Moment hierarchy for the spin-1/2 XXZ model on the bilayer checkerboard lattice, J = (1, 1, 1), Δ = 0.5

Spins 1/2 with Pauli matrices X, Y, Z sit on the infinite bilayer checkerboard lattice. Its 2D cell has four sites (A1 to A4), and A2(−1,0) is A2 shifted by (−1,0) cells. Each cell's 14 bonds form three symmetry classes:
class 1, J₁ = 1: A1–A2, A1–A2(−1,0), A1–A2(0,1), A1–A2(−1,1), A3–A4, A3–A4(1,0), A3–A4(0,−1), A3–A4(1,−1) (in a layer, making separate nets)
class 2, J₂ = 1: A1–A1(0,1), A2–A2(1,0), A3–A3(1,0), A4–A4(0,1) (in a layer, making chains)
class 3, J₃ = 1: A1–A4, A2–A3 (rungs, making dimers)
H = Σ J (XᵢXⱼ + YᵢYⱼ + Δ ZᵢZⱼ) counts each bond once, with Δ = 0.5. Bound the ground-state energy per site, e.

Bounds and proved ranges are rounded outwards (lower ends down, upper ends up). Gaps and percentages come from the printed numbers.

Let t₁, t₂, t₃ be the means of ⟨XX + YY⟩ over each class and z₁, z₂, z₃ those of ⟨ZZ⟩ over each class. Then e = 2t₁ + t₂ + 0.5 t₃ + z₁ + 0.5 z₂ + 0.25 z₃. Averaged over spin rotations about z, a bond has ⟨XX⟩ = ⟨YY⟩ = t/2. One bond splits into blocks with ZZ = −1 and 1, with levels −2.5, 1.5, 0.5. Term by term, e ≥ −(7/2) × 2.5 = −8.7500.

Any state bounds e from above. These repeat a unit along the given cell vectors, perhaps with commuting or disjoint gates on top, so that interval arithmetic can evaluate them on the infinite lattice.
optimized unit | repeated by | e ≤
four unentangled spins | (1,0) (0,1) | −1.5 + 10⁻⁶
four spins with 14 commuting gates exp(−iθSᶻSᶻ), one a bond, in local axes | (1,0) (0,1) | −1.9666
one 16-site cluster | (2,0) (0,2) | −1.9894
one 16-site cluster joined by four 4-site gates | (2,0) (0,2) | −2.0845

The matrix ⟨P†Q⟩ over any list of operators is positive semidefinite in every state. A ground state averaged over symmetries keeps its energy, so entries can be equated under translations and 16 point operations, and many vanish or coincide by spin symmetries and time reversal. Optimizing over the remaining entries, or moments, is a semidefinite program, whose dual certificate is verified in interval arithmetic. The list is centred on A1, with 1 included, and reach is the sum of an operator's sites' distances from the centre, in bonds. For example, with A1, A2, A1(0,1), A4 as sites 0 to 3, the matrix's real part includes
P \ Q | X₀ | X₁ | X₂ | iZ₀Y₂ | iZ₀Y₃
X₀ | 1 | (1/2)t₁ | (1/2)t₂ | (1/2)t₂ | (1/2)t₃
X₁ | (1/2)t₁ | 1 | ⟨X₁X₂⟩ | 0 | 0
X₂ | (1/2)t₂ | ⟨X₁X₂⟩ | 1 | −z₂ | 0
iZ₀Y₂ | (1/2)t₂ | 0 | −z₂ | 1 | ⟨Y₂Y₃⟩
iZ₀Y₃ | (1/2)t₃ | 0 | 0 | ⟨Y₂Y₃⟩ | 1

rung | operators added (how many) | moments | e ≥ | relative gap to −2.0845 | seconds
1 | X, Y, Z to reach 1 (24); H's own bond strings to reach 1 (21) | 18 | −2.5765 | 24% | <0.1
2 | X, Y, Z to reach 2 (90); H's own bond strings to reach 2 (39) | 122 | −2.5765 | 24% | <0.1
3 | other Pauli strings on bonds to reach 2 (78) | 178 | −2.4042 | 15% | 0.1
4 | products of spins two steps apart to reach 2 (333) | 1241 | −2.3906 | 15% | 2
5 | three-spin products to reach 2 (567) | 1241 | −2.3902 | 15% | 3
6 | H's own bond strings to reach 3 (129); other Pauli strings on bonds to reach 4 (426) | 3959 | −2.3524 | 13% | 39
Three-spin products live on connected triples.

Starting from rung 5's −2.3902, each group of operators is either dropped or extended by one shell, and the extensions' gains were used to choose rung 6:
operators | e ≥ if dropped | next reach (how many) | moments | e ≥ if extended
X, Y, Z | −2.3902 | not run | – | –
H's own bond strings | −2.3902 | 3 (129) | 2032 | −2.3832
other Pauli strings on bonds | −2.3902 | 3 (258) | 2170 | −2.3573
products of spins two steps apart | −2.4040 | not run | – | –
three-spin products | −2.3906 | not run | – | –
Dropping products of spins two steps apart costs most, 0.0138 or 4.5% of that rung's gap. Of the extensions that were run, that of other Pauli strings on bonds gains most, 0.0329 or 11% of that rung's gap. Adding other Pauli strings on bonds gained 0.1723 at first, but none of that is lost by dropping them now.

Rung 6 raises the −8.7500 found by hand to −2.3524, with a separate certificate that isn't printed. So −2.3524 ≤ e ≤ −2.0845, which is 0.5845 to 0.8524 below the unentangled state's −1.5. Minimizing and maximizing a mean under rung 5 and e ≤ −2.0845 bounds it too.
symmetry-averaged mean | rung 6, uncertified | best trial state | proved range
t₁ | −0.453 | −0.538 | −1.094 to 0.018
t₂ | −0.437 | −0.076 | −1.317 to 0.879
t₃ | −1.278 | −1.249 | not run
z₁ | −0.169 | −0.172 | not run
z₂ | −0.163 | −0.055 | not run
z₃ | −0.483 | −0.435 | −0.892 to 0.179
XX on A1–A1(1,0) (2 steps) | 0.070 | not run | −0.512 to 0.580
XX on A1–A3 (2 steps) | 0.162 | not run | −0.111 to 0.477
XX on A1–A4(1,0) (3 steps) | −0.064 | not run | −0.744 to 0.696
XX on A1–A4(1,1) (3 steps) | −0.050 | not run | not run
XX on A1–A4(2,0) (4 steps) | 0.056 | not run | not run

At other values of Δ, rung 5 and a state with commuting gates, its repeating unit and angles chosen afresh for each row, give these bounds, beside some of the rung's uncertified means:
Δ | e ≥ | e ≤ | relative gap | z₁ | z₂ | z₃ | XX on A1–A1(1,0)
−0.1 | −2.0200 | −1.7329 | 17% | −0.10 | −0.10 | −0.39 | 0.09
0.1 | −2.1260 | −1.7987 | 18% | −0.12 | −0.12 | −0.41 | 0.08
0.3 | −2.2496 | −1.8777 | 20% | −0.15 | −0.14 | −0.44 | 0.12
0.7 | −2.5464 | −2.0632 | 23% | −0.19 | −0.18 | −0.52 | 0.15
0.9 | −2.7182 | −2.1659 | 25% | −0.21 | −0.19 | −0.57 | 0.15
1.3 | −3.1065 | −2.5745 | 21% | −0.24 | −0.22 | −0.66 | 0.12